Weighted clusters for the spin-1/2 Heisenberg model in a field on the frustrated bilayer kagome lattice, J = (1, 1, 1), h = 3

Spins 1/2 sit on the infinite frustrated bilayer kagome lattice. Its 2D cell has six sites (A1 to A6), and A3(−1,1) is A3 shifted by (−1,1) cells. Each cell's 27 bonds form three symmetry classes:
class 1, J₁ = 1: A1–A3, A1–A3(−1,1), A1–A5, A1–A5(0,1), A2–A4, A2–A4(1,−1), A2–A6, A2–A6(1,0), A3–A5, A3–A5(1,0), A4–A6, A4–A6(0,1) (in a layer, making separate nets)
class 2, J₂ = 1: A1–A4, A2–A3, A5–A6 (rungs, making dimers)
class 3, J₃ = 1: A1–A2, A1–A2(−1,1), A1–A6, A1–A6(0,1), A2–A5, A2–A5(1,0), A3–A4, A3–A4(1,−1), A3–A6, A3–A6(1,0), A4–A5, A4–A5(0,1) (diagonals between the layers, making a connected net)
H = Σ J Sᵢ·Sⱼ − h Σ Sᶻᵢ counts each bond once, with h = 3 and ħ = 1. Bound the ground-state energy per site, e.

Bounds are rounded outwards (lower ones down, upper ones up), and a tiny safety margin can shift even round values. Unless stated otherwise, gaps and percentages come from the printed numbers.

Let c₁, c₂, c₃ be the means of ⟨S·S⟩ over each class and m that of ⟨Sᶻ⟩ over the sites. Then e = 2c₁ + 0.5 c₂ + 2c₃ − 3m. Let each bond take the field (1/3)|J| from each end. One bond splits by its total Sᶻ, with levels −0.75, 0.25, −1/12, 7/12. Term by term, e ≥ −(9/2) × 0.75 = −3.3750.

Any state bounds e from above. These repeat a unit along the given cell vectors, perhaps with commuting or disjoint gates on top, so that interval arithmetic can evaluate them on the infinite lattice.
optimized unit | repeated by | e ≤
six unentangled spins | (1,0) (0,1) | −0.75 + 10⁻⁶
six spins with 27 commuting gates exp(−iθSᶻSᶻ), one a bond, in local axes | (1,0) (0,1) | −0.8578
one 16-site and one 8-site cluster | (2,−4) (1,0) | −0.8416
one 16-site and one 8-site cluster joined by four 4-site and two 2-site gates | (2,−4) (1,0) | −0.8721

For Anderson's cluster bound, spread one cell's total couplings, 12 for c₁, 3 for c₂, 12 for c₃ and −18 for m, over the matching terms in a cluster, to make an operator W. Averaged over its symmetry copies, ⟨W⟩ = 6e in the ground state, so e ≥ λ/6 for its lowest eigenvalue λ. The weights can be tuned, and other terms added with weights that cancel over equivalent places, since neither changes that average. These are six of 50 clusters tried with tuned weights, each the best trade-off of bound and simplicity in its size range, except V, picked as a weaker contrast:
I, a 5-site simplex: A1, A2, A4, A5, A6
II, a 6-site simplex: A1, A2, A3, A4, A5, A6
III, A1 with eight of its nine neighbours: A1, A3, A5, A5(0,1), A3(−1,1), A2, A6, A6(0,1), A2(−1,1)
IV, a 5-site simplex with seven of its 13 neighbours: A1, A2, A4, A5, A6, A3, A2(−1,0), A2(−1,1), A4(0,−1), A6(0,1), A3(−1,0), A3(−1,1)
V, a class-1 triangle with nine of its 15 neighbours: A1, A3, A5, A2, A4, A6, A1(0,−1), A3(−1,0), A5(1,0), A5(0,1), A1(1,−1), A3(−1,1)
VI, a tetrahedron with its ten neighbours: A1, A2, A3, A4, A5, A6, A5(1,0), A5(0,1), A6(1,0), A6(0,1), A1(1,−1), A2(−1,1), A3(−1,1), A4(1,−1)

The table has certified lower bounds on e, with the number of free weights in brackets. The gap is from a row's best bound to the best trial state's energy, relative to that energy's magnitude, 0.8721.
cluster | sites | bonds by class | equal weights | tuned weights | added pair terms | added three-site terms | gap | seconds
I | 5 | 4+2+4 | −1.1751 | −1.1057 (5) | −1.1018 (11) | −1.0430 (24) | 20% | 0.2
II | 6 | 6+3+6 | −1.0417 | none free | none free | none free | 19% | 0.1
III | 9 | 8+4+8 | −1.2501 | −1.0154 (5) | −1.0043 (15) | −0.9953 (52) | 14% | 2
IV | 12 | 14+5+14 | −1.2253 | −0.9934 (21) | −0.9893 (69) | not run | 13% | 6
V | 12 | 15+3+12 | −1.1859 | −0.9986 (6) | −0.9958 (14) | −0.9842 (53) | 13% | 6
VI | 14 | 18+7+18 | −1.1518 | −0.9663 (14) | −0.9584 (44) | not run | 9.9% | 13
On VI, tuned weights close 66% of the gap from −1.1518 and added pair terms 2.8%.

Number the sites of VI from 1 to 14. Each row's terms share its weight evenly.
for | terms | equal weight | mean in a ground state of that W | tuned weight
c₁ | 1–3, 2–4 | 4/3 | −0.304 | 2.15
c₁ | 1–5, 2–6, 3–5, 4–6 | 8/3 | −0.111 | 3.13
c₁ | 1–8, 2–9, 3–7, 4–10 | 8/3 | −0.230 | 2.61
c₁ | 1–13, 2–14, 3–11, 4–12 | 8/3 | −0.230 | 2.61
c₁ | 7–11, 8–13, 9–14, 10–12 | 8/3 | 0.250 | 1.5
c₂ | 1–4, 2–3 | 6/7 | 0.250 | 1.34
c₂ | 5–6 | 3/7 | 0.250 | 0.48
c₂ | 7–9, 8–10 | 6/7 | 0.250 | 0.59
c₂ | 11–14, 12–13 | 6/7 | 0.250 | 0.59
c₃ | 1–2, 3–4 | 4/3 | −0.304 | 2.15
c₃ | 1–6, 2–5, 3–6, 4–5 | 8/3 | −0.111 | 3.13
c₃ | 1–10, 2–7, 3–9, 4–8 | 8/3 | −0.230 | 2.61
c₃ | 1–12, 2–11, 3–14, 4–13 | 8/3 | −0.230 | 2.61
c₃ | 7–14, 8–12, 9–11, 10–13 | 8/3 | 0.250 | 1.5
m | 1, 2, 3, 4 | −36/7 | −0.127 | −10.05
m | 5, 6 | −18/7 | 0.476 | −1.68
m | 7, 8, 9, 10 | −36/7 | 0.445 | −3.14
m | 11, 12, 13, 14 | −36/7 | 0.445 | −3.13
Equal weights let m be −0.127 on site 1 but 0.476 on the equivalent site 5. Tuning gives these two terms the weights −2.5 and −0.84, and both means become 0.207 in a mixture of the tuned W's lowest states. For total Sᶻ = −1, 0, 1, 2, 3, W's lowest levels are −5.1776, −5.5053, −5.8003, −5.7958, −5.7976, and no other sector goes below the least of them. With these rounded weights, interval Cholesky factorization proves W ≥ −5.8003, so e ≥ −0.9668. The table's −0.9663 comes from a separate certificate, with the weights tuned to seven decimals.

That optimum still tells apart operators that the lattice makes equivalent. Added terms equalize the sets (a), (b) and (c) in turn, each the best of up to four tried, using six of the 30 further free weights.
set | added terms | mean just before its turn | weight
(a) | Sᶻ₁Sᶻ₂, Sᶻ₃Sᶻ₄ | −0.022 | 2.39
(a) | Sᶻ₁Sᶻ₆, Sᶻ₂Sᶻ₅, Sᶻ₃Sᶻ₆, Sᶻ₄Sᶻ₅ | −0.017 | 0.86
(a) | Sᶻ₁Sᶻ₁₀, Sᶻ₂Sᶻ₇, Sᶻ₃Sᶻ₉, Sᶻ₄Sᶻ₈ | −0.027 | −2.01
(a) | Sᶻ₁Sᶻ₁₂, Sᶻ₃Sᶻ₁₄, Sᶻ₂Sᶻ₁₁, Sᶻ₄Sᶻ₁₃ | −0.027 | −2.01
(a) | Sᶻ₉Sᶻ₁₁, Sᶻ₈Sᶻ₁₂, Sᶻ₁₀Sᶻ₁₃, Sᶻ₇Sᶻ₁₄ | 0.0004 | 0.77
(b) | Sᶻ₁Sᶻ₁₄, Sᶻ₂Sᶻ₁₃, Sᶻ₄Sᶻ₁₁, Sᶻ₃Sᶻ₁₂ | 0.073 | 0.4
(b) | Sᶻ₅Sᶻ₉, Sᶻ₅Sᶻ₁₀, Sᶻ₆Sᶻ₇, Sᶻ₆Sᶻ₈ | 0.052 | −0.4
(c) | Sᶻ₁Sᶻ₉, Sᶻ₂Sᶻ₈, Sᶻ₃Sᶻ₁₀, Sᶻ₄Sᶻ₇ | 0.045 | 0.4
(c) | Sᶻ₆Sᶻ₁₁, Sᶻ₅Sᶻ₁₂, Sᶻ₆Sᶻ₁₃, Sᶻ₅Sᶻ₁₄ | 0.023 | −0.4
The 18 earlier weights are now 2.16, 3.17, 2.42, 2.42, 1.83, 0.95, 0.44, 0.81, 0.8, 1.58, 2.92, 2.96, 2.96, 1.58, −9.89, −1.82, −3.15, −3.14. With this rounding, W ≥ −5.7665, so e ≥ −0.9611, a gain of 0.0057. With unrounded weights, the three steps bring 68%, 15% and 17% of the gain. The table's −0.9584 comes from a separate certificate, with all 44 free weights tuned to seven decimals.

The best lower bound is the table's entry for VI with added pair terms, whose certificate isn't printed. So −0.9584 ≤ e ≤ −0.8721, which is 0.1221 to 0.2084 below the unentangled state's −0.75.
uncertified mean | optimum of cluster VI | best trial state | difference × coefficient in e
c₁ | −0.1186 | −0.0990 | 0.0392
c₂ | 0.2500 | 0.2385 | −0.0058
c₃ | −0.1186 | −0.0990 | 0.0392
m | 0.2030 | 0.1985 | 0.0135
The last column adds up to 0.0861, which differs from cluster VI's gap of 0.0863 owing to rounding.

Retuning cluster IV, without added terms, at other values of h gives these bounds, beside its uncertified means:
h | e ≥ | c₁ | c₂ | c₃ | m
0 | −0.6830 | −0.20 | 0.25 | −0.20 | 0.00
1 | −0.7209 | −0.19 | 0.25 | −0.19 | 0.07
2 | −0.8286 | −0.17 | 0.25 | −0.17 | 0.14
4 | −1.2054 | −0.10 | 0.25 | −0.10 | 0.24
5 | −1.5116 | 0.03 | 0.25 | 0.03 | 0.35
7 | −2.3751 | 0.25 | 0.25 | 0.25 | 0.50
Used as a trial state at another h, the original ground state has energy e + (−m)(h − 3), which can't be below that row's bound. Since e ≤ −0.8721, h = 5 gives m ≤ (−1.5116 + 0.8721)/(−2) ≤ 0.320 and h = 1 gives m ≥ (−0.7209 + 0.8721)/2 ≥ 0.075.